Moment hierarchy for the mixed-spin (3/2, 1/2) Heisenberg model on the three-dimensional Lieb lattice

Spins 3/2 (A sites) and 1/2 (B sites) sit on the infinite three-dimensional Lieb lattice (a simple cubic lattice with an extra site on every bond). Its 3D cell has four sites (A, B1 to B3), and B1(0,1,0) is B1 shifted by (0,1,0) cells. Each cell's six bonds are equivalent, with J = 1: A–B1, A–B1(0,1,0), A–B2, A–B2(0,0,1), A–B3, A–B3(−1,0,0).
H = Σ J Sᵢ·Sⱼ counts each bond once, with ħ = 1. Bound the ground-state energy per site, e.

Bounds and proved ranges are rounded outwards (lower ends down, upper ends up). Gaps and percentages come from the printed numbers.

Let c be the mean of ⟨S·S⟩ over the bonds. Then e = 1.5 c. Squares give a first bound. Their four-spin terms cancel by S×S = iS, and an unbonded pair is given its extreme S·S.
Let S be A's spin, and L the sum over B1, B1(0,1,0), B2, B2(0,0,1), B3, B3(−1,0,0). For U = −4S − 1.5 L + iS×L and V = 6 + S·L,
  0 ≤ U†·U + V² = 96 + 28S·L + 6L².
On average S·L = 6c and L² ≤ 12, so 168c ≥ −168.
Multiplying by 0.008929 gives e ≥ −1.50008 + R, with the remainder R = −0.00008 c (rounded away from zero). Since c ≤ 3/4, R ≥ −0.00006. So e ≥ −1.5002.

Any state bounds e from above. These repeat a unit along the given cell vectors, perhaps with commuting or disjoint gates on top, so that interval arithmetic can evaluate them on the infinite lattice.
optimized unit | repeated by | e ≤
four unentangled spins | (1,0,0) (0,1,0) (0,0,1) | −1.125 + 10⁻⁶
four spins with 6 commuting gates exp(−iθSᶻSᶻ), one a bond, in local axes | (1,0,0) (0,1,0) (0,0,1) | −1.3272
one 12-site cluster | (1,1,−1) (1,0,1) (0,1,1) | −1.2674
one 12-site cluster joined by three 3-site gates | (1,0,0) (0,1,0) (0,0,3) | −1.3486

The matrix ⟨P†Q⟩ over any list of operators is positive semidefinite in every state. A ground state averaged over symmetries keeps its energy, so entries can be equated under translations and 48 point operations, and many vanish or coincide by spin symmetries and time reversal. Optimizing over the remaining entries, or moments, is a semidefinite program, whose dual certificate is verified in interval arithmetic. Lists are centred on A and B1, with 1 included, and reach is the sum of an operator's sites' distances from the centre, in bonds. For example, with A, B1, B2 as sites 0 to 2, the matrix's real part, summed over components, includes
P \ Q | S₀ | S₁ | S₂ | iS₀×S₁ | iS₀×S₂
S₀ | 15/4 | c | c | −c | −c
S₁ | c | 3/4 | ⟨S₁·S₂⟩ | c | 0
S₂ | c | ⟨S₁·S₂⟩ | 3/4 | 0 | c
iS₀×S₁ | −c | c | 0 | 15/8 − (1/2)c | (15/4)⟨S₁·S₂⟩ − Re⟨(S₀·S₁)(S₀·S₂)⟩
iS₀×S₂ | −c | 0 | c | (15/4)⟨S₁·S₂⟩ − Re⟨(S₀·S₁)(S₀·S₂)⟩ | 15/8 − (1/2)c

rung | operators added (how many at each centre) | moments | e ≥ | relative gap to −1.3486 | seconds
1 | Sᵢ to reach 1 (7+3) | 4 | −2.5156 | 87% | <0.1
2 | Sᵢ to reach 5 (139+95) | 89 | −2.5156 | 87% | 0.2
3 | Sᵢ·Sⱼ on bonds to reach 9 (150+114) | 205 | −1.6520 | 22% | 0.8
4 | Sᵢ×Sⱼ on bonds to reach 5 (42+22) | 263 | −1.4205 | 5.3% | 1
5 | rank-2 SᵢSⱼ on bonds to reach 9 (150+114) | 433 | −1.4205 | 5.3% | 2
6 | products of spins two steps apart to reach 2 (63+33) | 780 | −1.4076 | 4.4% | 3
7 | three-spin products to reach 5 (84+124) | 1359 | −1.3967 | 3.6% | 7
8 | Sᵢ to reach 6 (177+201); Sᵢ·Sⱼ on bonds to reach 11 (228+228); Sᵢ×Sⱼ on bonds to reach 9 (150+114); rank-2 SᵢSⱼ on bonds to reach 11 (228+228); three-spin products to reach 6 (204+164) | 2593 | −1.3903 | 3.1% | 30
Rank 2 is the symmetric traceless part of the tensor product, and pairs two steps apart get all three products. Three-spin products live on connected triples, as Sᵢ(Sⱼ·Sₖ) and Sᵢ·(Sⱼ×Sₖ). The levels of a two-arm star require 2c ≥ −2, but rungs 1, 2 and 3 have −3.354, −3.354 and −2.203. Rung 4 has −1.894.

Starting from rung 7's −1.3967, each group of operators is either dropped or extended by one shell, and the extensions' gains were used to choose rung 8:
operators | e ≥ if dropped | next reach (how many) | moments | e ≥ if extended
Sᵢ | −1.4164 | 6 (177+201) | 1602 | −1.3943
Sᵢ·Sⱼ on bonds | −1.3979 | 11 (228+228) | 1495 | −1.3967
Sᵢ×Sⱼ on bonds | −1.4197 | 7 (72+72) | 1359 | −1.3933
rank-2 SᵢSⱼ on bonds | −1.3967 | 11 (228+228) | 1761 | −1.3967
products of spins two steps apart | −1.4013 | 4 (153+123) | 1715 | −1.3950
three-spin products | −1.4076 | 6 (204+164) | 1963 | −1.3936
Dropping Sᵢ×Sⱼ on bonds costs most, 0.023 or 48% of that rung's gap. Of the extensions that were run, that of Sᵢ×Sⱼ on bonds gains most, 0.0034 or 7.1% of that rung's gap. Adding Sᵢ·Sⱼ on bonds gained 0.8636 at first, but only 0.0012 of that is lost by dropping them now.

Rung 8 raises the −1.5002 worked out above to −1.3903, with a separate certificate that isn't printed. So −1.3903 ≤ e ≤ −1.3486, which is 0.2236 to 0.2653 below the unentangled state's −1.125. Quantum Monte Carlo on 864 sites at temperature 1/20 gives an uncertified −1.3694 ± 0.0002, 50% of the way from the lower bound to the upper. Minimizing and maximizing a mean under rung 7 and e ≤ −1.3486 bounds it too.
symmetry-averaged mean | rung 8, uncertified | proved range
S·S on A–A(1,0,0) (2 steps) | 1.741 | 1.132 to 2.121
S·S on A–B1(1,0,0) (3 steps) | −0.565 | −0.735 to −0.294 (valid, but the solve stopped short)
S·S on A–B1(0,−1,0) (3 steps) | −0.561 | −0.806 to −0.172
S·S on A–A(1,1,0) (4 steps) | 1.629 | 0.464 to 2.243 (valid, but the solve stopped short)
S·S on A–A(2,0,0) (4 steps) | 1.602 | ≥ −0.178 (valid, but the solve stopped short)